BeHe₃⁹⁺ as a butterfly: a two-sided bound from Temple's inequality, with the next level bounded by Sturmians

An electron moves around these fixed nuclei, with positions (x, y, z) in bohr:
  1: charge 4 at (0, 0.109, −0.049)
  2: charge 2 at (0, −0.491, −0.049)
  3: charge 2 at (0.45, −0.191, 0.221)
  4: charge 2 at (−0.45, −0.191, 0.221)
E is the ground-state energy. In atomic units, without the constant repulsion between the nuclei, H = −∇²/2 + V, where V is the sum over the nuclei of −(charge)/(distance from the nucleus). Write Δ for ∇².
A variational calculation with many Gaussians gives E ≈ −18.545 (computed). It guides the search, but the proof does not rely on it. The task is to bound E from both sides, without a basis set. Proved bounds are rounded outwards at each step, and the window comes from the printed bounds.

Let E₁ be the next level among states that are even in x, as the lowest one is. On these states (H − E)(H − E₁) ≥ 0, as no level lies between. For a trial state with mean ⟨H⟩ < E₁ and variance σ² = ⟨H²⟩ − ⟨H⟩², that gives
  ⟨H⟩ − σ²/(E₁ − ⟨H⟩) ≤ E ≤ ⟨H⟩ (Temple's inequality).
E₁ may be replaced by a proved lower bound that is still above ⟨H⟩, but not by a variational estimate, which is too high. So first bound E₁ from below.

Let T = (k² − ∇²)/2. By the Birman–Schwinger principle, H has as many levels below −k²/2 as −kT⁻¹V has eigenvalues above k. For one nucleus of charge Z, that operator's eigenvalues are Z/n, and its eigenfunctions are the Sturmians of shell n, which are hydrogen-like orbitals that all have the exponent k. Keep the shells n ≤ N on each nucleus, and raise its other eigenvalues to Z/(N + 1). In the inner product ⟨f|T|g⟩, that gives
  −kT⁻¹V ≤ C + F,
where the number C is the sum of Z/(N + 1) over the nuclei, and F is the sum of Z(1/n − 1/(N + 1)) times the projection on each shell that is kept. F has finite rank, so its eigenvalues are those of a small matrix of the Sturmians' overlaps. These are polynomials times exponentials, such as (1 + kR) exp(−kR) for two 1s Sturmians a distance R apart. If C plus F's second largest eigenvalue on these states is at most k, then E₁ ≥ −k²/2. Each step tries one more shell on each group of nuclei, up to N = 3, and keeps the best if it gains enough. Here are the smallest such k, rounded up, as shells are added, where N is listed for the groups of nuclei {1}, {2} and {3, 4}:
  N | size of the matrix | C | k | F's two largest eigenvalues | −k²/2, rounded down
  1, 1, 1 | 3 | 5.000 | 6.09 | 2.093, 1.090 | −18.6
  2, 1, 1 | 6 | 4.333 | 5.75 | 2.774, 1.411 | −16.6
  1, 2, 1 | 6 | 4.667 | 5.99 | 2.202, 1.319 | −18.0
  1, 1, 2 | 7 | 4.333 | 5.64 | 2.364, 1.304 | −16.0 (kept)
  2, 1, 2 | 10 | 3.667 | 5.34 | 3.077, 1.666 | −14.3 (kept)
  1, 2, 2 | 10 | 4.000 | 5.42 | 2.595, 1.418 | −14.7
  1, 1, 3 | 16 | 4.000 | 5.47 | 2.653, 1.463 | −15.0
  3, 1, 2 | 16 | 3.333 | 5.3 | 3.417, 1.963 | −14.1
  2, 2, 2 | 13 | 3.333 | 5.15 | 3.317, 1.808 | −13.3 (kept)
  2, 1, 3 | 19 | 3.333 | 5.18 | 3.383, 1.840 | −13.5
  3, 2, 2 | 19 | 3.000 | 5.12 | 3.657, 2.111 | −13.2
  2, 3, 2 | 19 | 3.167 | 5.08 | 3.485, 1.909 | −13.0
  2, 2, 3 | 22 | 3.000 | 4.99 | 3.661, 1.984 | −12.5 (kept)
One more step, not shown, raises the bound by less than 5% of its distance from the computed E, so it is not kept. At k = 4.99, the condition was verified in interval arithmetic, which proves E₁ ≥ −12.5.

Terms that are alike share a coefficient, and are written as sums:
  Σ is over all the nuclei
  Σ_A is over nucleus 1
  Σ_B is over nucleus 2
  Σ_C is over nuclei 3 and 4
  Σ_K is over the pair (1, 2), 0.60 apart
  Σ_L is over the pairs (1, 3) and (1, 4), 0.60 apart
  Σ_M is over the pairs (2, 3) and (2, 4), 0.60 apart
  Σ_T is over the triples (1, 2, 3) and (1, 2, 4)
Inside a sum, a, b and d are the electron's distances from the first, second and third nucleus. So |∇a| = 1 and Δa = 2/a, and c = ∇a·∇b is the cosine of the angle between the directions to the two nuclei. Also r² = x² + y² + z².

Now take ψ = P, with P a combination of Slater-like functions, so that Hψ = VP − ΔP/2. The variance is the mean square of Hψ/ψ − ⟨H⟩, the deviation of the local energy. The tables of regions show where that is large, but do not steer the search. Each round scans a fixed list of functions, with exponents and constants sized from the variational calculation, skipping any that are nearly combinations of those in use. Of the candidates that do not raise ⟨H⟩ too far, it keeps the one that gives the least σ². The others shown are sampled afterwards, favouring a low σ² or ⟨H⟩ but leaving out near-ties with the one kept. These rounds are only computed, and the last state is then treated rigorously.

Using the computed E, draw an exponent at random near 0.9√(−2E), and round it. Start with equal orbitals on all the nuclei, P = Σ(exp(−5.7a)).
Then ⟨H⟩ ≈ −15.31 and σ² ≈ 220. Temple's correction is about 220/2.8 ≈ 79.

Round 1. The variance comes from these regions:
  region | probability | share of σ² | mean deviation there
  within 0.2 of nucleus 1 | 9% | 3% | −2
  within 0.2 of nucleus 2 | 9% | 27% | 12
  within 0.2 of nucleus 3 or 4 | 15% | 58% | 16
  in between | 61% | 11% | −5
  over 0.5 from every nucleus | 6% | 1% | −4.6
Some of the candidates have these Laplacians:
  f = Σ_L(b² exp(−5.7a)), Δf = Σ_L((6 − 11.4b²/a + 32.49b² − 22.8bc) exp(−5.7a)).
  f = Σ_L(exp(−4.56a − 1.14b)), Δf = Σ_L((−9.12/a − 2.28/b + 1.2996(17 + 8c)) exp(−4.56a − 1.14b)).
  f = z² exp(−10√(0.1 + r²)), Δf = (2 + 100r²z²/(0.1 + r²) + 10r²z²/((0.1 + r²)√(0.1 + r²)) − 70z²/√(0.1 + r²)) exp(−10√(0.1 + r²)).
  f = Σ_A(a exp(−5.7a)), Δf = Σ_A((2/a − 22.8 + 32.49a) exp(−5.7a)).
With the coefficients that minimize σ² for each of the 90 candidates, the results include:
  function | its coefficient | ⟨H⟩ | σ²
  Σ_L(b² exp(−5.7a)) | 15 | −16.04 | 69.5
  Σ_L(exp(−4.56a − 1.14b)) | 20 | −18.07 | 12.3
  z² exp(−10√(0.1 + r²)) | 290 | −15.67 | 181
  Σ_T((a + b + d) exp(−1.9a − 1.9b − 1.9d)) | 9.3 | −17.31 | 16.3
  Σ_A(a exp(−5.7a)) | 6.8 | −17.22 | 102
Keep Σ_L(exp(−4.56a − 1.14b)). Rounded, P = Σ(exp(−5.7a)) + 20 Σ_L(exp(−4.56a − 1.14b)).
Then ⟨H⟩ ≈ −18.1 and σ² ≈ 12. Temple's correction is about 12/5.6 ≈ 2.1.

Round 2. The variance comes from these regions:
  region | probability | share of σ² | mean deviation there
  within 0.2 of nucleus 1 | 29% | 70% | 3
  within 0.2 of nucleus 2 | 1% | 4% | −7
  within 0.2 of nucleus 3 or 4 | 2% | 2% | −1.8
  in between | 62% | 23% | −1.3
  over 0.5 from every nucleus | 6% | 1% | −1.5
Some of the candidates have these Laplacians:
  f = Σ_K(b exp(−5.7a)), Δf = Σ_K((2/b − 11.4b/a + 32.49b − 11.4c) exp(−5.7a)).
  f = Σ_C(a² exp(−15a)), Δf = Σ_C((6 − 90a + 225a²) exp(−15a)).
  f = Σ_B(exp(−5.7a)/(0.3 + a)), Δf = Σ_B((−11.4/(a(0.3 + a)) + 32.49/(0.3 + a) − 2/(a(0.3 + a)²) + 11.4/(0.3 + a)² + 2/(0.3 + a)³) exp(−5.7a)).
  f = Σ_M((b − a) exp(−5.7b)), Δf = Σ_M((−2/a + 2/b − 11.4(b − a)/b + 11.4(c − 1) + 32.49(b − a)) exp(−5.7b)).
  f = Σ_L(ab exp(−5a − 5b)), Δf = Σ_L((2a/b + 2b/a − 10a(2 + c) − 10b(2 + c) + 2c + 50ab(1 + c)) exp(−5a − 5b)).
With the coefficients that minimize σ² for each of the 89 candidates, the results include:
  function | its coefficient | ⟨H⟩ | σ²
  Σ_K(b exp(−5.7a)) | −7.4 | −18.179 | 9.49
  Σ_C(a² exp(−15a)) | 39 | −18.106 | 12.0
  Σ_B(exp(−5.7a)/(0.3 + a)) | no gain (meaning under about 1%)
  Σ_M((b − a) exp(−5.7b)) | 0.64 | −18.130 | 12.0
  Σ_T((a + b + d) exp(−1.9a − 1.9b − 1.9d)) | 9.6 | −18.487 | 1.12
  Σ_L(ab exp(−5a − 5b)) | 110 | −18.366 | 3.19
Keep Σ_T((a + b + d) exp(−1.9a − 1.9b − 1.9d)). Rounded, P = Σ(exp(−5.7a)) + 12 Σ_L(exp(−4.56a − 1.14b)) + 10 Σ_T((a + b + d) exp(−1.9a − 1.9b − 1.9d)).
Then ⟨H⟩ ≈ −18.48 and σ² ≈ 1.1. Temple's correction is about 1.1/6.0 ≈ 0.18.

Round 3. The variance comes from these regions:
  region | probability | share of σ² | mean deviation there
  within 0.2 of nucleus 1 | 17% | 11% | −0.3
  within 0.2 of nucleus 2 | 3% | 11% | −1.4
  within 0.2 of nucleus 3 or 4 | 4% | 4% | −0.4
  in between | 67% | 54% | within ±0.05
  over 0.5 from every nucleus | 9% | 20% | 1.4
Some of the candidates have these Laplacians:
  f = Σ_K(exp(−2.85a − 2.85b)), Δf = Σ_K((−5.7/a − 5.7/b + 16.245(1 + c)) exp(−2.85a − 2.85b)).
  f = Σ_M((a + b)² exp(−2.85a − 2.85b)), Δf = Σ_M((4(a + b)/a − 5.7(a + b)²/a + 4(a + b)/b − 5.7(a + b)²/b + 4(1 + c) − 22.8(1 + c)(a + b) + 16.245(1 + c)(a + b)²) exp(−2.85a − 2.85b)).
  f = Σ_L(exp(−7.5a − 7.5b)), Δf = Σ_L((−15/a − 15/b + 112.5(1 + c)) exp(−7.5a − 7.5b)).
  f = r² exp(−5.7√(0.3 + r²)), Δf = (6 + 32.49r⁴/(0.3 + r²) + 5.7r⁴/((0.3 + r²)√(0.3 + r²)) − 39.9r²/√(0.3 + r²)) exp(−5.7√(0.3 + r²)).
With the coefficients that minimize σ² for each of the 88 candidates, the results include:
  function | its coefficient | ⟨H⟩ | σ²
  Σ_K(exp(−2.85a − 2.85b)) | 6.9 | −18.514 | 0.655
  Σ_M((a + b)² exp(−2.85a − 2.85b)) | −5.8 | −18.530 | 0.509
  Σ_L(exp(−7.5a − 7.5b)) | −6.6 | −18.489 | 1.09
  r² exp(−5.7√(0.3 + r²)) | −53 | −18.513 | 0.743
Keep Σ_M((a + b)² exp(−2.85a − 2.85b)). Rounded, P = Σ(exp(−5.7a)) + 15 Σ_L(exp(−4.56a − 1.14b)) + 16 Σ_T((a + b + d) exp(−1.9a − 1.9b − 1.9d)) − 6 Σ_M((a + b)² exp(−2.85a − 2.85b)).
Then ⟨H⟩ ≈ −18.530 and σ² ≈ 0.51. Temple's correction is about 0.51/6.0 ≈ 0.085.

Round 4. The variance comes from these regions:
  region | probability | share of σ² | mean deviation there
  within 0.2 of nucleus 1 | 19% | 23% | −0.1
  within 0.2 of nucleus 2 | 3% | 9% | −0.7
  within 0.2 of nucleus 3 or 4 | 4% | 3% | −0.2
  in between | 67% | 51% | within ±0.05
  over 0.5 from every nucleus | 7% | 14% | 0.3
Some of the candidates have these Laplacians:
  f = x² exp(−5.7√(0.3 + r²))/(0.3 + r²), Δf = (2/(0.3 + r²) − 39.9x²/((0.3 + r²)√(0.3 + r²)) − 14x²/(0.3 + r²)² + 32.49r²x²/(0.3 + r²)² + 28.5r²x²/((0.3 + r²)²√(0.3 + r²)) + 8r²x²/(0.3 + r²)³) exp(−5.7√(0.3 + r²)).
  f = Σ_M(b exp(−5.7a)), Δf = Σ_M((2/b − 11.4b/a + 32.49b − 11.4c) exp(−5.7a)).
  f = Σ_L((a − b)² exp(−2.85a − 2.85b)), Δf = Σ_L((4(a − b)/a − 5.7(a − b)²/a − 4(a − b)/b − 5.7(a − b)²/b + 4(1 − c) + 16.245(1 + c)(a − b)²) exp(−2.85a − 2.85b)).
  f = Σ_B(a exp(−10a)), Δf = Σ_B((2/a − 40 + 100a) exp(−10a)).
With the coefficients that minimize σ² for each of the 87 candidates, the results include:
  function | its coefficient | ⟨H⟩ | σ²
  x² exp(−5.7√(0.3 + r²))/(0.3 + r²) | −24 | −18.533 | 0.444
  Σ_M(b exp(−5.7a)) | no gain
  Σ_K(exp(−2.85a − 2.85b)) | 4.8 | −18.535 | 0.358
  Σ_L((a − b)² exp(−2.85a − 2.85b)) | no gain
  Σ_B(a exp(−10a)) | no gain
Keep Σ_K(exp(−2.85a − 2.85b)). Rounded, P = Σ(exp(−5.7a)) + 15 Σ_L(exp(−4.56a − 1.14b)) + 14 Σ_T((a + b + d) exp(−1.9a − 1.9b − 1.9d)) − 5 Σ_M((a + b)² exp(−2.85a − 2.85b)) + 5 Σ_K(exp(−2.85a − 2.85b)).
Then ⟨H⟩ ≈ −18.535 and σ² ≈ 0.36. Temple's correction is about 0.36/6.0 ≈ 0.060.

Round 5. The variance comes from these regions:
  region | probability | share of σ² | mean deviation there
  within 0.2 of nucleus 1 | 19% | 35% | within ±0.05
  within 0.2 of nucleus 2 | 3% | 7% | 0.5
  within 0.2 of nucleus 3 or 4 | 4% | 9% | −0.7
  in between | 67% | 36% | within ±0.005
  over 0.5 from every nucleus | 7% | 13% | 0.2
Some of the candidates have these Laplacians:
  f = exp(−10√(0.3 + r²)), Δf = (100r²/(0.3 + r²) + 10r²/((0.3 + r²)√(0.3 + r²)) − 30/√(0.3 + r²)) exp(−10√(0.3 + r²)).
  f = Σ_M(exp(−1.14a − 4.56b)), Δf = Σ_M((−2.28/a − 9.12/b + 1.2996(17 + 8c)) exp(−1.14a − 4.56b)).
  f = Σ_L((b² − a²) exp(−10b)), Δf = Σ_L((20a²/b − 60b − 100a² + 40ac + 100b²) exp(−10b)).
  f = Σ_M(a exp(−5.7b)), Δf = Σ_M((2/a − 11.4a/b + 32.49a − 11.4c) exp(−5.7b)).
  f = r² exp(−5.7√(0.1 + r²)), Δf = (6 + 32.49r⁴/(0.1 + r²) + 5.7r⁴/((0.1 + r²)√(0.1 + r²)) − 39.9r²/√(0.1 + r²)) exp(−5.7√(0.1 + r²)).
With the coefficients that minimize σ² for each of the 86 candidates, the results include:
  function | its coefficient | ⟨H⟩ | σ²
  exp(−10√(0.3 + r²)) | 54 | −18.537 | 0.343
  Σ_M(exp(−1.14a − 4.56b)) | 1.6 | −18.537 | 0.306
  Σ_L((b² − a²) exp(−10b)) | no gain
  Σ_M(a exp(−5.7b)) | 0.37 | −18.536 | 0.347
  r² exp(−5.7√(0.1 + r²)) | −7.3 | −18.536 | 0.346
Keep Σ_M(exp(−1.14a − 4.56b)). Rounded, P = Σ(exp(−5.7a)) + 22 Σ_L(exp(−4.56a − 1.14b)) + 18 Σ_T((a + b + d) exp(−1.9a − 1.9b − 1.9d)) − 6 Σ_M((a + b)² exp(−2.85a − 2.85b)) + 10 Σ_K(exp(−2.85a − 2.85b)) + 1.6 Σ_M(exp(−1.14a − 4.56b)).
Then ⟨H⟩ ≈ −18.537 and σ² ≈ 0.31. Temple's correction is about 0.31/6.0 ≈ 0.052.
One more round still finds a gain, but only five rounds were planned, so stop here.

For the last state kept, integration with interval arithmetic on boxes, with separate bounds at the nuclei and far away, gives −18.5408 ≤ ⟨H⟩ ≤ −18.5330 and σ² ≤ 0.312. Temple's correction is at most 0.312/6.03 ≤ 0.0518, which proves −18.5926 ≤ E ≤ −18.5330, a window of 0.060.